Counting the levels of He⁺ beside an antiproton under −0.08 at R = 5

An electron in ℝ³ has H = −½Δ − 2/r_A + 1/r_B in atomic units, with A and B fixed 5 apart. How many states, not counting spin, lie below E = −0.08?

Intervals for energies are rounded outwards (lower ends down, upper ends up). The percentage comes from the printed numbers.

The united atom, of charge 1, has n < 5/2 there, or 1 + 4 = 5 states. Separate atoms, each shifted by the other charge over R, have 1 + 4 = 5 on A under −7/25. The classical phase space holds 9.82. None of this is a proof.

With ξ = (r_A+r_B)/5, η = (r_B−r_A)/5 and axial angular momentum ±m, 2r_Ar_B(H + 0.08) splits into
X = −∂(ξ²−1)∂ + m²/(ξ²−1) + (ξ²−1) − 5ξ and Y = −∂(1−η²)∂ + m²/(1−η²) + (1−η²) − 15η.
Its positive prefactor keeps the number of negative directions, so each pair of eigenvalues with αᵢ + βⱼ < 0 is one level under −0.08, whose united-atom name has l = j+m and n = i+l+1. On Laguerre and Legendre series X and Y are diagonal plus squares. Dropping all squares gives αᵢ ≥ 2(2i+m+1) − m²/4 − 8.75 and βⱼ ≥ l(l+1) − 15. Keeping the squares among the first N and L coefficients raises these floors, and setting the other coefficients to zero gives ceilings. That brackets the number of levels at each m:
N | L | m=0 | m=1 | m=2 | m≥3 | states | time
0 | 0 | 0–19 | 0–11 | 0–6 | 0–2 | 0–57 | 1 ms
2 | 3 | 3–11 | 2–4 | 1 | 0 | 9–21 | 3 ms
3 | 5 | 5–7 | 2 | 1 | 0 | 11–13 | 4 ms
4 | 7 | 5–6 | 2 | 1 | 0 | 11–12 | 5 ms
5 | 9 | 5 | 2 | 1 | 0 | 11 | 5 ms

Here are the eigenvalues, each certified to a unit in its last place, and the last β with which each α has a negative sum. All of them grow with m, so the first empty m ends the list.
m = 0: α = −5.1, −1.0, 5.4, 13.8, …; β = −9.7, 0.5, 8.9, …. −5.1 pairs up to 0.5 (1sσ, 2pσ); −1.0 pairs up to 0.5 (2sσ, 3pσ); 5.4 pairs up to −9.7 (3sσ).
m = 1: α = −4.3, 1.5, 9.0, …; β = −4.0, 5.6, …. −4.3 pairs up to −4.0 (2pπ); 1.5 pairs up to −4.0 (3pπ).
m = 2: α = −3.2, 3.8, …; β = 2.5, 11.9, …. −3.2 pairs up to 2.5 (3dδ).
m = 3: α = −2.0, …; β = 10.0, …. No sum is negative.
That makes exactly 5 + 2×(2 + 1) = 11 states.

Compared with the united atom, 3pπ, 3pσ, 3dδ and 3sσ have sunk below −0.08. The last level in is 3pσ, in [−0.0871, −0.0870], and the first out is 3dπ, in [−0.0660, −0.0659]. Phase space was 11% too low.

At R = 10, X's last terms become 4(ξ²−1) − 10ξ, and Y's 4(1−η²) − 30η.
m = 0: α = −7.81, −0.28, 10.43, 23.52, …; β = −21.90, −6.18, 7.67, 19.32, …. −7.81 pairs up to 7.67 (1sσ to 3dσ); −0.28 pairs up to −6.18 (2sσ, 3pσ); 10.43 pairs up to −21.90 (3sσ).
m = 1: α = −5.2, 4.3, 16.3, …; β = −13.4, 1.5, 14.5, …. −5.2 pairs up to 1.5 (2pπ, 3dπ); 4.3 pairs up to −13.4 (3pπ).
m = 2: α = −2.3, 8.7, …; β = −4.3, 9.9, …. −2.3 pairs up to −4.3 (3dδ).
m = 3: α = 0.7, …; β = 5.5, …. No sum is negative.
That makes exactly 6 + 2×(3 + 1) = 14 states. From R = 5, the list gains 3dπ and 3dσ.

At R = 20, X's last terms become 16(ξ²−1) − 20ξ, and Y's 16(1−η²) − 60η.
m = 0: α = −13.6, 1.6, 20.5, 42.2, 66.4, …; β = −47.1, −22.1, 0.6, 20.8, …. −13.6 pairs up to 0.6 (1sσ to 3dσ); 1.6 pairs up to −22.1 (2sσ, 3pσ); 20.5 pairs up to −22.1 (3sσ, 4pσ); 42.2 pairs up to −47.1 (4sσ).
m = 1: α = −7.09, 10.16, 30.55, 53.60, …; β = −33.90, −9.99, 11.55, …. −7.09 pairs up to −9.99 (2pπ, 3dπ); 10.16 pairs up to −33.90 (3pπ); 30.55 pairs up to −33.90 (4pπ).
m = 2: α = −0.4, 18.6, 40.5, …; β = −20.3, 2.6, …. −0.4 pairs up to −20.3 (3dδ); 18.6 pairs up to −20.3 (4dδ).
m = 3: α = 6.43, …; β = −6.19, …. No sum is negative.
That makes exactly 8 + 2×(4 + 2) = 20 states. From R = 5, the list gains 3dπ, 3dσ, 4dδ, 4pπ, 4pσ and 4sσ.